Ising model on the trellis lattice, with J₁, J₂, J₂′, J₃, J₄ and J₆

The infinite trellis lattice has sites (0,0), (0,1), repeated with periods (2,0) and (1,2), with metric R² = x² + 3y². Each site has a spin σ = ±1, and H = Σ J σᵢσⱼ, counting each pair once, with couplings labelled by symmetry class.

class | R² | example | pairs per site
1 | 3 | (0,0) to (0,1) | 1/2
2 | 4 | (1,−1) to (0,0) | 1
2′ | 4 | (0,0) to (2,0) | 1
3 | 7 | (0,0) to (2,1) | 1
4 | 12 | (3,−1) to (0,0) | 1
6 | 16 | (0,0) to (4,0) | 1

Bound the ground-state energy per site, E₀, for (J₁, J₂, J₂′, J₃, J₄, J₆) = (−3, 1, 2, −1, 2, 1), (−10, −8, −7, 1, 6, 5), (−20, 3, 17, 6, −12, 8), (3, −1, 1, 1, 1, 1) and (−4, 3, 1, −3, 1, 1).

With spatial averages C = ⟨σᵢσⱼ⟩, the energy per site is E = (1/2)J₁C₁ + J₂C₂ + J₂′C₂′ + J₃C₃ + J₄C₄ + J₆C₆. An inequality that holds in every state of a small cluster can be averaged over all the cluster's symmetry images. That makes it a linear constraint on these moments in any configuration, periodic or not. Below, a, b, c, … are the values on a cluster's sites, in order, and brackets give the classes of their pairs. Each step adds a constraint that the last optimum violates, and minimizes E again. The steps were picked from a wider search, with the final certificate known.

For (−3, 1, 2, −1, 2, 1), E = −(3/2)C₁ + C₂ + 2C₂′ − C₃ + 2C₄ + C₆. Term by term, E ≥ −17/2 at the moments (C₁, C₂, C₂′, C₃, C₄, C₆) = (1, −1, −1, 1, −1, −1).
On the right triangle a (0,0), b (2,0), c (0,1) [ac in class 1; ab in 2′; bc in 3], ⟨(a+b−c)²⟩ = 3 − 2C₁ + 2C₂′ − 2C₃ ≥ 1, as the sum is odd, so L₁ = 1 − C₁ + C₂′ − C₃ ≥ 0. It was −2 at the last optimum; now linear programming gives E ≥ −13/2 at (1, −1, −1, −1, −1, −1).
On the right triangle a (1,−1), b (0,0), c (4,0) [ab in 2; ac in 4; bc in 6], (a+b+c)² ≥ 1 gives L₂ = 1 + C₂ + C₄ + C₆ ≥ 0. It was −2; now E ≥ −9/2 at (1, −1, −1, −1, −1, 1).
On (1,−1), (−2,0), (0,0) [ac in 2; bc in 2′; ab in 4], (a+b+c)² ≥ 1 gives L₃ = 1 + C₂ + C₂′ + C₄ ≥ 0. It was −2, but (1, 1, −1, −1, −1, −1) still reaches −9/2.
On (1,−1), (0,0), (2,0) [ab, ac in 2; bc in 2′], (b+c−a)² ≥ 1 gives L₄ = 1 − 2C₂ + C₂′ ≥ 0. It was −2; now E ≥ −23/6 at (1, 1/3, −1/3, −1/3, −1, −1/3).
The certificate is E + 23/6 = L₁ + L₂ + (2/3)L₃ + (1/3)L₄ + (1/2)(1 − C₁) + (1/3)(1 + C₄), in which no term is negative. From above, a search of periodic cells suggests σ = −1 only where x ≡ 0, 1, 2 mod 6 (12-site cell). Per cell 0 of 6, 4 of 12, 8 of 12, 8 of 12, 12 of 12 and 8 of 12 pairs are antiparallel, which matches the optimum, so E₀ = −23/6.
Relative to the ordering energy (a uniformly random configuration’s energy minus this one’s), 23/6, the gap went 122%, 70%, 17%, 17%, 0, and dropping one constraint reopens it to 43% (L₁), 17% (L₂), 17% (L₃) or 17% (L₄). For general couplings the multipliers are −J₃ on L₁, J₆ on L₂, (J₂ + 2J₂′ + 2J₃ − J₆)/3 on L₃, (J₂′ + J₃ + J₆ − J₂)/3 on L₄, (2J₃ − J₁)/2 on (1 − C₁) and (3J₄ − J₂ − 2J₂′ − 2J₃ − 2J₆)/3 on (1 + C₄). Varying J₂ alone, the proof holds for −1 ≤ J₂ ≤ 2. Above 2 the structure is beaten by σ = −1 only where x ≡ 0 mod 2 (4-site cell), with moments (1, −1, 1, 1, −1, 1).

For (−10, −8, −7, 1, 6, 5), E = −5C₁ − 8C₂ − 7C₂′ + C₃ + 6C₄ + 5C₆. With L₁ to L₄, E ≥ −32 at (1, 1, 1, −1, −1, −1).
On the sites of L₃, (a+b−c)² ≥ 1 gives L₅ = 1 − C₂ − C₂′ + C₄ ≥ 0. It was −2; now E ≥ −20 at (1, 1, 1, −1, 1, −1).
On the sites of L₁, (b+c−a)² ≥ 1 gives L₆ = 1 − C₁ − C₂′ + C₃ ≥ 0. It was −2; now E ≥ −18 at (1, 1, 1, 1, 1, −1).
On the sites of L₂, (b+c−a)² ≥ 1 gives L₇ = 1 − C₂ − C₄ + C₆ ≥ 0. It was −2; now E ≥ −17 at (1, 1/2, 0, 0, −1/2, −1).
The certificate is E + 17 = (1/2)L₄ + (13/2)L₅ + L₆ + (1/2)L₇ + 4(1 − C₁) + (9/2)(1 + C₆). Take σ = −1 only where 2x − y ≡ 0, 3, 4, 15 mod 16 (8-site cell). Per cell 0 of 4, 2 of 8, 4 of 8, 4 of 8, 6 of 8 and 8 of 8 pairs are antiparallel, which matches the optimum, so E₀ = −17.
Relative to the ordering energy, 17, the gap went 88%, 18%, 5.9%, 0, and dropping one constraint reopens it to 5.9% (L₄), 76% (L₅), 5.9% (L₆) or 5.9% (L₇). As C₃ = (1/2)L₄ − (1/2)L₅ + L₆ − (1/2)L₇ − (1 − C₁) + (1/2)(1 + C₆), any configuration within ε of E₀ has −ε ≤ C₃ ≤ ε.

For (−20, 3, 17, 6, −12, 8), E = −10C₁ + 3C₂ + 17C₂′ + 6C₃ − 12C₄ + 8C₆. With L₁ to L₇, E ≥ −56 at (1, −1, −1, −1, 1, −1).
On (−2,0), (0,0), (2,0) [ab, bc in 2′; ac in 6], (a+b+c)² ≥ 1 gives L₈ = 1 + 2C₂′ + C₆ ≥ 0. It was −2; now E ≥ −40 at (1, −1, −1, −1, 1, 1).
On the sites of L₄, (a+b+c)² ≥ 1 gives L₉ = 1 + 2C₂ + C₂′ ≥ 0. It was −2; now E ≥ −37 at (1, 0, −1, −1, 1, 1).
On the sites of L₃, (b+c−a)² ≥ 1 gives L₁₀ = 1 − C₂ + C₂′ − C₄ ≥ 0. It was −1; now E ≥ −100/3 at (1, −1/3, −1/3, −1/3, 1, −1/3).
The certificate is E + 100/3 = 6L₆ + 8L₈ + (10/3)L₉ + (11/3)L₁₀ + 4(1 − C₁) + (25/3)(1 − C₄). Take σ = −1 only where x ≡ 0 mod 3 (6-site cell). Per cell 0 of 3, 4 of 6, 4 of 6, 4 of 6, 0 of 6 and 4 of 6 pairs are antiparallel, which matches the optimum, so E₀ = −100/3.
Relative to the ordering energy, 100/3, the gap went 68%, 20%, 11%, 0, and dropping one constraint reopens it to 12% (L₆), 23% (L₈), 20% (L₉) or 11% (L₁₀). For general couplings the multipliers are J₃ on L₆, J₆ on L₈, (J₂ + J₂′ + J₃ − 2J₆)/3 on L₉, (2J₂′ + 2J₃ − J₂ − 4J₆)/3 on L₁₀, (−J₁ − 2J₃)/2 on (1 − C₁) and (J₂ − 2J₂′ − 2J₃ − 3J₄ + 4J₆)/3 on (1 − C₄). Varying J₂ alone, the proof holds for −7 ≤ J₂ ≤ 14.

For (3, −1, 1, 1, 1, 1), E = (3/2)C₁ − C₂ + C₂′ + C₃ + C₄ + C₆. With L₁ to L₁₀, E ≥ −9/2 at (−1, 1/2, 0, −1, −1/2, −1).
On the sites of L₁, (a+b+c)² ≥ 1 gives L₁₁ = 1 + C₁ + C₂′ + C₃ ≥ 0. It was −1; now E ≥ −7/2 at (−1, 1/2, 0, 0, −1/2, −1).
The certificate is E + 7/2 = (1/2)L₂ + (1/2)L₄ + (1/2)L₅ + L₁₁ + (1/2)(1 + C₁) + (1/2)(1 + C₆). Take σ = −1 only where 2x − 3y ≡ 0, 1, 5, 12 mod 16 (8-site cell). Per cell 4 of 4, 2 of 8, 4 of 8, 4 of 8, 6 of 8 and 8 of 8 pairs are antiparallel, which matches the optimum, so E₀ = −7/2.
Relative to the ordering energy, 7/2, the gap went 29%, 0, and dropping one constraint reopens it to 29% (L₅) or 29% (L₁₁). Dropping just L₂ or L₄ costs nothing. The simpler choice of σ = −1 only where 2x + 3y ≡ 0, 1, 2 mod 6 (6-site cell) has moments (−1, 1/3, −1/3, 1/3, −1, −1/3), so the certificate's nonzero term is 1 + C₆ = 2/3, and it lies (1/2)·(2/3) = 1/3 above the lower bound.

For (−4, 3, 1, −3, 1, 1), E = −2C₁ + 3C₂ + C₂′ − 3C₃ + C₄ + C₆. With L₁ to L₁₁, E ≥ −7 at (1, −1, 1, 1, −1, 1).
The certificate is E + 7 = L₁ + L₂ + (1 − C₁) + 2(1 + C₂) + 2(1 − C₃). Take σ = −1 only where x ≡ 0 mod 2 (4-site cell). Per cell 0 of 2, 4 of 4, 0 of 4, 0 of 4, 4 of 4 and 0 of 4 pairs are antiparallel, which matches the optimum, so E₀ = −7.
Relative to the ordering energy, 7, dropping one constraint reopens the gap to 29% (L₂). Dropping just L₁ costs nothing. The simpler choice of σ = +1 everywhere has moments (1, 1, 1, 1, 1, 1), so the certificate's nonzero terms are L₂ = 4 and 1 + C₂ = 2, and it lies 4 + 2·2 = 8 above the lower bound.

The searches whose results were kept took 0.3 s.